Free energy of a mixed-spin Heisenberg cluster on a 3×3 grid with both diagonals

Quantum spins a, b, c, d, f, g, h, i of size 1/2 and e of size 1 have H = ΣJ S·S′ = −2 (a·b + a·d + b·c + b·d + b·f + c·f + d·g + d·h + f·h + f·i + g·h + h·i) + a·e + b·e + c·e + d·e + e·f + e·g + e·h + e·i. With ħ and Boltzmann's constant 1, bound F = −T ln Z at T = 2.

Bounds are rounded outwards (lower ones down, upper ones up), and the gaps between them come from the printed numbers.

There are 2⁸ × 3 = 768 states. With X = S(S + 1) = 3/4 and 2, the means mₙ of Hⁿ over them are m₁ = 0, m₂ = ΣJ²XX′/3 = (12×4×(3/4)² + 8×(3/4)×2)/3 = 13 and, with 16 triangles, m₃ = (2/3)ΣΠ(JX) − ΣJ³XX′/6 = (2/3)(−4×27/8 − 12×9/4) − (−42)/6 = −20. Exact integer traces give the next ones as 497, −2285, 32076, −484099/2.

Adding angular momenta, −2 b·(a + c + f) ≥ −3/2, −2 d·(a + b + g + h) ≥ −2, e·(a + b + c + d + f + g + h + i) ≥ −5, −2 f·(c + i) ≥ −1 and −2 h·(f + g + i) ≥ −3/2, so H ≥ −11. Likewise −2 (a·b + a·d + b·d) ≤ 3/2, e·(a + b + c + d + f + g + h + i) ≤ 4, −2 (b·c + b·f + c·f) ≤ 3/2, −2 (d·g + d·h + g·h) ≤ 3/2 and −2 (f·h + f·i + h·i) ≤ 3/2, so H ≤ 10.

Z/768 is the mean over the spectrum of φ(x) = exp(−(1/2)x), whose derivatives alternate in sign. A Gauss, Radau or Lobatto rule replaces the spectrum by a few weighted nodes with the same first K moments. It fixes none, one or both of those two ends as nodes, and the others are the roots of an orthogonal polynomial. By Hermite's remainder it overestimates Z if it has a node at −11, and otherwise underestimates it.
K = 2: Radau gives (13/134) φ(−11) + (121/134) φ(13/11) ≈ 23.74 + 0.50, so F ≥ −19.664.
   Radau gives (100/113) φ(−13/10) + (13/113) φ(10) ≈ 1.695 + 0.001, so F ≤ −14.344.
K = 3: Lobatto gives 0.05901 φ(−11) + 0.8824 φ(7/97) + 0.05855 φ(10) ≈ 14.44 + 0.85 + 0.0004, so F ≥ −18.743.
   Gauss, from the roots of 13x² + 20x − 169, gives 0.39567 φ(−4.4559) + 0.6043 φ(2.917) ≈ 3.672 + 0.141, so F ≤ −15.964.
K = 4: Radau, from the roots of 148x² − 181x − 1441, gives 0.026168 φ(−11) + 0.5353 φ(−2.568) + 0.4385 φ(3.791) ≈ 6.403 + 1.933 + 0.066, so F ≥ −17.545.
   Radau, from the roots of 1331x² + 5020x − 13439, gives 0.270031 φ(−5.58082) + 0.7072 φ(1.809) + 0.02275 φ(10) ≈ 4.3982 + 0.2862 + 0.0002, so F ≤ −16.376.
K = 5: Lobatto, from the roots of 92392x² + 46635x − 911093, gives 0.020217 φ(−11) + 0.4272 φ(−3.403) + 0.5420 φ(2.898) + 0.01055 φ(10) ≈ 4.947 + 2.342 + 0.127 + 7×10⁻⁵, so F ≥ −17.295.
   Gauss, from the roots of x³ + 4.240x² − 31.71x − 35.13, gives 0.1024 φ(−7.748) + 0.5903 φ(−1.005) + 0.3073 φ(4.512) ≈ 4.929 + 0.976 + 0.032, so F ≤ −16.849.
K = 6: Radau, from the roots of x³ − 0.21420x² − 26.259x + 8.2468, gives 0.013717 φ(−11) + 0.2153 φ(−5.172) + 0.5561 φ(0.3144) + 0.2149 φ(5.071) ≈ 3.356 + 2.858 + 0.475 + 0.017, so F ≥ −17.094.
   Radau, from the roots of x³ + 6.5963x² − 22.822x − 58.913, gives 0.070357 φ(−8.4696) + 0.5195 φ(−1.862) + 0.4052 φ(3.735) + 0.004983 φ(10) ≈ 4.858 + 1.318 + 0.063 + 3×10⁻⁵, so F ≤ −16.949.

Twenty traces took 0.4 s. Gaps are relative to −T ln 768 − F, which is 3.76 at the last row's midpoint, and K = 11 is skipped.
K | F ≥ | F ≤ | gap
6 | −17.094 | −16.949 | 3.9%
7 | −17.068 | −17.029 | 1.0%
8 | −17.052 | −17.040 | 0.32%
9 | −17.0496 | −17.0477 | 0.051%
10 | −17.04878 | −17.04838 | 0.011%
12 | −17.048700 | −17.048689 | 0.00029%
13 | −17.04869825 | −17.04869735 | 2.4×10⁻⁵%
For the lower bound at K = 6, the bond-by-bond floor −14 gives −17.246.

The susceptibility has χT = tr M²e^(−H/T)/Z, with M = ΣSᶻ. The same rules bound that trace, on the spectrum weighted by M², and it is divided by the opposite bound on Z. The mean of M² over all states is ΣX/3 = 8/3, that of M²H is (2/9)ΣJXX′ = −1/3, and higher powers of H give 34, −455/6, 1441, −49217/6. With K = 12:
T | F ≥ | F ≤ | χT ≥ | χT ≤
8 | −54.014 | −54.013 | 2.707 | 2.708
4 | −28.388 | −28.387 | 2.773 | 2.774
2 | −17.049 | −17.048 | 3.077 | 3.078
1 | −13.176 | −13.173 | 3.67 | 3.69
1/2 | −11.99 | −11.95 | 3.82 | 4.20